Three strictly correlated electrons in a dot of 11 squares

In the continuous plane, the density ρ is constant on unit squares, listed with their lowest corners: A (1,0) 0.15, B (2,0) 0.3, C (3,0) 0.6, D (1,1) 0.15, E (2,1) 0.3, F (3,1) 0.55, G (0,2) 0.05, H (1,2) 0.1, J (2,2) 0.25, K (3,2) 0.45, L (1,3) 0.1. Pairs at distance d repel with w = 1/d. V is the least mean repulsion of any plan, a joint distribution of the 3 positions with density ρ.

Bounds on V are rounded outwards (lower ones down, upper ones up). Gaps come from the printed numbers.

With ∫rρ = (8.5, 4.5) and ∫r²ρ = 35.600, the mean d² of a pair is at most (35.600 − 92.5/3) ≈ 4.767, which would need a fixed centre of mass. As w is falling and convex in d², V ≥ 1.374.

A plan on cell centres becomes a continuous one, with the same distances, when all particles slide together across their cells. This one gives V ≤ 1.713:
probability | cells | d² | repulsion, rounded
0.05 | ACK | 4, 8, 4 | 0.500 + 0.354 + 0.500 = 1.354
0.1 | AFJ | 5, 5, 2 | 0.447 + 0.447 + 0.707 = 1.601
0.05 | BFG | 2, 8, 10 | 0.707 + 0.354 + 0.316 = 1.377
0.15 | BFJ | 2, 4, 2 | 0.707 + 0.500 + 0.707 = 1.914
0.1 | BFL | 2, 10, 8 | 0.707 + 0.316 + 0.354 = 1.377
0.05 | CDF | 5, 1, 4 | 0.447 + 1.000 + 0.500 = 1.947
0.1 | CDK | 5, 4, 5 | 0.447 + 0.500 + 0.447 = 1.394
0.3 | CEK | 2, 4, 2 | 0.707 + 0.500 + 0.707 = 1.914
0.1 | CFH | 1, 8, 5 | 1.000 + 0.354 + 0.447 = 1.801

For a lower bound, take any plan and round each coordinate up or down at random, independently and without bias, to a mesh of spacing h. That adds a variance of h²/6 on average, so if w″ ≤ κ the repulsion rises by at most κh²/6 for each pair and axis, or κh² in all. Lowering 1/d to (3c² − d²)/(2c³) for d < c makes κ = 2/c³. Whatever the plan, each cell's weight goes equally to its corners, giving node occupations m. So for any potential u on the nodes, the rounded plan costs at least the mesh bound, Σmu + min(repulsion − Σu), minimized over all their configurations. For h = 1 and c = 2.2, with an optimal u rounded:
y = 0, x = 1, 2, 3, 4: m = 0.0375, 0.1125, 0.225, 0.15; u = 0.16, 0.348, 0.441, 0.348
y = 1, x = 1, 2, 3, 4: m = 0.075, 0.225, 0.4375, 0.2875; u = 0.271, 0.526, 0.657, 0.526
y = 2, x = 0, 1, 2, 3, 4: m = 0.0125, 0.075, 0.2, 0.3875, 0.25; u = 0.056, 0.262, 0.516, 0.657, 0.516
y = 3, x = 0, 1, 2, 3, 4: m = 0.0125, 0.0625, 0.1125, 0.175, 0.1125; u = 0, 0.16, 0.338, 0.422, 0.338
y = 4, x = 1, 2: m = 0.025, 0.025; u = 0.008, 0.086
Rounded down, Σmu is 1.4433 and the minimum is −0.0858, with particles at (2, 0), (3, 2) and (3, 2).

Finer meshes, with upper bounds from sliding plans across cells of side h (the best of which stands for V in gap/V), give
h | nodes | c | mesh bound | κh², rounded up | V ≥ | V ≤ | gap/V | time
1 | 20 | 2.2 | 1.357 | 0.188 | 1.169 | 1.713 | 35% | 0.02 s
1/2 | 61 | 1.8 | 1.488 | 0.086 | 1.402 | 1.598 | 12% | 0.04 s
1/3 | 124 | 1.7 | 1.515 | 0.046 | 1.469 | 1.582 | 7.2% | 0.2 s
1/4 | 209 | 1.6 | 1.533 | 0.031 | 1.502 | 1.575 | 4.6% | 0.8 s
1/6 | 445 | 1.6 | 1.537 | 0.014 | 1.523 | 1.570 | 3.0% | 9 s

Averages over the finest plan (uncertified):
one electron in | the others' centre | nearest neighbour
A, around (1.5, 0.5) | (3.3, 1.7) | 2.0
B, around (2.5, 0.5) | (3.0, 2.0) | 1.6
C, around (3.5, 0.5) | (2.6, 2.0) | 1.6
D, around (1.5, 1.5) | (3.4, 1.5) | 1.9
E, around (2.5, 1.5) | (3.3, 1.5) | 1.6
F, around (3.5, 1.5) | (2.4, 1.5) | 1.6
G, around (0.5, 2.5) | (3.2, 1.4) | 2.8
H, around (1.5, 2.5) | (3.3, 1.1) | 2.1
J, around (2.5, 2.5) | (3.0, 0.8) | 1.7
K, around (3.5, 2.5) | (2.7, 1.0) | 1.7
L, around (1.5, 3.5) | (3.2, 1.1) | 2.5